Spectral gap of a quantum graph with 13 vertices and 17 wires

The wires are AC, CD, DI, EH, FG of length 1; AB, AK, BL, CH, DE, GI, HI of length 2; BI, EF, FJ, GJ, JM of length 3. The Hamiltonian is −d²/dx², with ψ continuous and outgoing slopes that add up to zero at each vertex, so λ₁ = 0. Bound the gap λ₂. Does deleting a wire raise it or lower it?

Bounds are rounded outwards (lower ones down, upper ones up). Percentages and ratios come from the printed bounds.

Cutting AK, BL or JM disconnects the graph, so rearrangement compares it only with an interval of the same length 34 (Nicaise): λ₂ ≥ π²/1156 ≥ 0.00853.

From above, take ψ linear on each wire, with A = −6, B = −6, C = −4, D = −3, E = −2, F = 4, G = 4, H = −3, I = −2, J = 9, K = −7, L = −7, M = 12.

wire | ℓ | ∫ψ′² | ∫ψ | ∫ψ²
AB | 2 | 0 | −12 | 72
AC | 1 | 4 | −5 | 76/3
AK | 2 | 1/2 | −13 | 254/3
BI | 3 | 16/3 | −12 | 52
BL | 2 | 1/2 | −13 | 254/3
CD | 1 | 1 | −7/2 | 37/3
CH | 2 | 1/2 | −7 | 74/3
DE | 2 | 1/2 | −5 | 38/3
DI | 1 | 1 | −5/2 | 19/3
EF | 3 | 12 | 3 | 12
EH | 1 | 1 | −5/2 | 19/3
FG | 1 | 0 | 4 | 16
FJ | 3 | 25/3 | 39/2 | 133
GI | 2 | 18 | 2 | 8
GJ | 3 | 25/3 | 39/2 | 133
HI | 2 | 1/2 | −5 | 38/3
JM | 3 | 3 | 63/2 | 333
all | 34 | 129/2 | −1 | 3086/3

With its mean removed, λ₂ ≤ (129/2)/(3086/3 − (−1)²/34) = 6579/104921 ≤ 0.06271.

On all such functions, ∫ψ′² − 0.06∫ψ² has the diagonal (1.9, 1.193, 2.42, 2.42, 1.713, 1.527, 1.713, 1.9, 2.173, 0.82, 0.46, 0.46, 0.2733) and the off-diagonals −1.01 for ℓ = 1, −0.52 for ℓ = 2 and −0.3633 for ℓ = 3. Of its pivots 1.90, 1.05, 1.81, 1.86, 1.57, 1.44, 1.01, 0.870, −0.174, 2.19, 0.349, 0.283, 0.011, one is negative, so these functions' gap exceeds 0.06. The rest of a general ψ vanishes at the vertices, adds its energy without a cross term, and costs at least π²/9. By Cauchy–Schwarz, 1/λ₂ ≤ 1/0.06 + 9/π², so λ₂ ≥ 0.05688. Dividing the wires into equal elements, the same two arguments give:

length | nodes | lower | upper | width/upper | time
1 | 30 | 0.05936 | 0.05973 | 0.62% | 2 ms
1/2 | 64 | 0.059412 | 0.059502 | 0.15% | 4 ms
1/4 | 132 | 0.059424 | 0.059447 | 0.039% | 10 ms
1/8 | 268 | 0.0594272 | 0.0594329 | 0.0096% | 50 ms

On a wire of length ℓ, a solution of energy k² is fixed by its end values, which allows an exact count. The number of levels below k² is Σ⌊kℓ/π⌋ plus the number of negative Gaussian pivots of the vertex matrix with diagonal Σ cot kℓ and off-diagonals −1/sin kℓ.

Here every kℓ is below π, so only the pivots count.

k | pivots, A to M | count
0.24377 | 7.79, 4.30, 7.42, 7.62, 6.42, 5.90, 4.11, 3.56, −0.787, 8.43, 1.40, 1.13, 0.00014 | 1
0.24378 | 7.79, 4.30, 7.42, 7.62, 6.42, 5.90, 4.11, 3.56, −0.787, 8.43, 1.40, 1.13, −1.4×10⁻⁵ | 2

The count alone gives 0.0594238 ≤ λ₂ ≤ 0.0594287, and its lower bound is 7.0 times the first one. The elements' best lower bound is sharper, so in all 0.0594272 ≤ λ₂ ≤ 0.0594287.

Deleting a wire removes both a connection and some length. The same count is repeated for each wire that lies on a loop.

deleted | trial ψ at its vertices | new λ₂ ≥ | new λ₂ ≤ | change of midpoint
EF | −2, 4 | 0.042162 | 0.042163 | −29%
GI | 4, −2 | 0.029640 | 0.029641 | −50%
FJ | 4, 9 | 0.052734 | 0.052735 | −11%
GJ | 4, 9 | 0.050278 | 0.050279 | −15%
BI | −6, −2 | 0.051002 | 0.051004 | −14%
AC | −6, −4 | 0.040441 | 0.040442 | −32%
CD | −4, −3 | 0.055080 | 0.055081 | −7.3%
CH | −4, −3 | 0.057945 | 0.057946 | −2.5%
DE | −3, −2 | 0.057908 | 0.057909 | −2.6%
DI | −3, −2 | 0.057741 | 0.057742 | −2.8%
EH | −2, −3 | 0.055703 | 0.055704 | −6.3%
HI | −3, −2 | 0.059984 | 0.059985 | +0.94%
AB | −6, −6 | 0.063203 | 0.063205 | +6.4%
FG | 4, 4 | 0.059188 | 0.059189 | −0.40%

Among these, the largest rise is 6.4%, for AB, and the largest fall is 50%, for GI.